Four bosons in a tilted lattice of three wells, in one dimension

Four bosons (ħ = m = 1) move in the continuum between hard walls at x = ±6, in the potential v(x) = −cos(πx/2) + 0.2x. They have the softened dipolar repulsion w(r) = 2/(r² + 0.5625)^(3/2). E is the lowest level, and E′ the second level.

Bounds, including those on w, one-particle levels and Onsager's cost, are rounded outwards (lower ones down, upper ones up). Gaps come from the printed numbers.

The lowest one-particle levels are:
orbital | free wavenumber | energy to first order in v | certified at least
1 | (1/12)π | 0.034 + 0 | −1.093
2 | (1/6)π | 0.137 + 0 | −0.320
3 | (1/4)π | 0.308 − 0.500 | 0.238
4 | (1/3)π | 0.548 + 0 | 0.487
5 | (5/12)π | 0.857 + 0 | 0.856
6 | (1/2)π | 1.234 + 0 | 1.441
7 | (7/12)π | 1.679 + 0 | 1.758
Dropping w gives E ≥ −4 × 1.093 = −4.372, and w ≥ w(12) ≥ 0.001 for each of six pairs raises that to −4.366.

Onsager: w is positive definite, so the four particles with countercharges 0.5, 0.6, 0.6 and 0.2 at −4.75, −3.25, 0 and 4 have energy ≥ 0, self-terms included. In place of their repulsion, v gains 0.5w(|x + 4.75|) + 0.6w(|x + 3.25|) + 0.6w(|x|) + 0.2w(|x − 4|), at a cost of ½(4 + 0.5² + 0.6² + 0.6² + 0.2²)w(0) + 0.3w(1.5) + 0.36w(3.25) + 0.12w(4) + 0.3w(4.75) + 0.12w(7.25) + 0.1w(8.75) ≤ 12.033. The new levels give E ≥ 4 × 1.049 − 12.033 = −7.837, worse than dropping w.

A preliminary trial state gives E ≤ 0.01. Bazley's inequality w ≥ P[P(w + c)⁻¹P]⁻¹P − c holds for any projection P and shift c > 0. If P keeps the orbital products with energy under the cutoff 0.01 + 6c, all others stay at or above 0.01, and a finite matrix gives the bound. Projected singly, the pairs in the orbitals (1,1,1,1), even or odd under exchange, would trade means for harmonic means:
pair | number | ⟨w⟩ | 1/⟨1/(w + 0.05)⟩ − 0.05
(1,1) even | 6 | 2.463 | 1.198
First order is about −4.372 + 6 × 2.463 ≈ 10.406. The cutoff 0.31 keeps 51 states and gives −0.633. The best trial state's main configurations in the first eight orbitals have these uncertified weights.
orbitals | energy | in that matrix's lowest state | in the best trial state
(1,1,2,4) | −2 × 1.093 − 0.320 + 0.487 = −2.019 | 0.9682 | 0.7119
(2,3,3,4) | −0.320 + 2 × 0.238 + 0.487 = 0.643 | left out | 0.0882
(1,2,4,6) | −1.093 − 0.320 + 0.487 + 1.441 = 0.515 | left out | 0.0593
(1,2,2,4) | −1.093 − 2 × 0.320 + 0.487 = −1.246 | 0.0024 | 0.0229
(1,2,4,7) | −1.093 − 0.320 + 0.487 + 1.758 = 0.832 | left out | 0.0211
(1,2,4,5) | −1.093 − 0.320 + 0.487 + 0.856 = −0.070 | under 0.0001 | 0.0180
(1,2,3,4) | −1.093 − 0.320 + 0.238 + 0.487 = −0.688 | 0.0095 | 0.0147
all others | – | 0.0199 | 0.0639

Rayleigh–Ritz gives upper bounds, and gaps are relative to w's effect, 4.27.
c | cutoff | states | lower | upper | gap | time
0.05 | 0.31 | 51 | −0.64 | 0.54 | 28% | 40 ms
0.3 | 1.81 | 125 | −0.20 | −0.06 | 3.3% | 50 ms
0.7 | 4.21 | 339 | −0.121 | −0.091 | 0.70% | 90 ms
1.5 | 9.01 | 1188 | −0.1016 | −0.0973 | 0.10% | 0.67 s
At the fixed cutoff 4.21, c = 0.035 gives −0.162, c = 0.35 gives −0.131, c = 0.7 gives −0.121 and c = 0.77 gives only the omitted states' 4.21 − 6 × 0.77 = −0.41. Altogether −0.1016 ≤ E ≤ −0.0973.

The same method encloses the other states.
state | bound without w | main orbitals and weight | lower | upper | minus E
second level | −3.599 | (1,2,2,4), 64% | 0.5403 | 0.5435 | [0.6376, 0.6451]
third level | −3.041 | (1,1,2,2), 48% | 0.7654 | 0.7718 | [0.8627, 0.8734]

Other repulsions give:
w | E | E′ − E
0.2/(r² + 0.5625)^(3/2) | [−2.9796, −2.9729] | [0.1138, 0.1253]
0.5/(r² + 0.5625)^(3/2) | [−1.929, −1.894] | [0.235, 0.301]
1/(r² + 0.5625)^(3/2) | [−0.905, −0.876] | [0.129, 0.201]
3/(r² + 0.5625)^(3/2) | [0.41948, 0.42036] | [0.62144, 0.62472]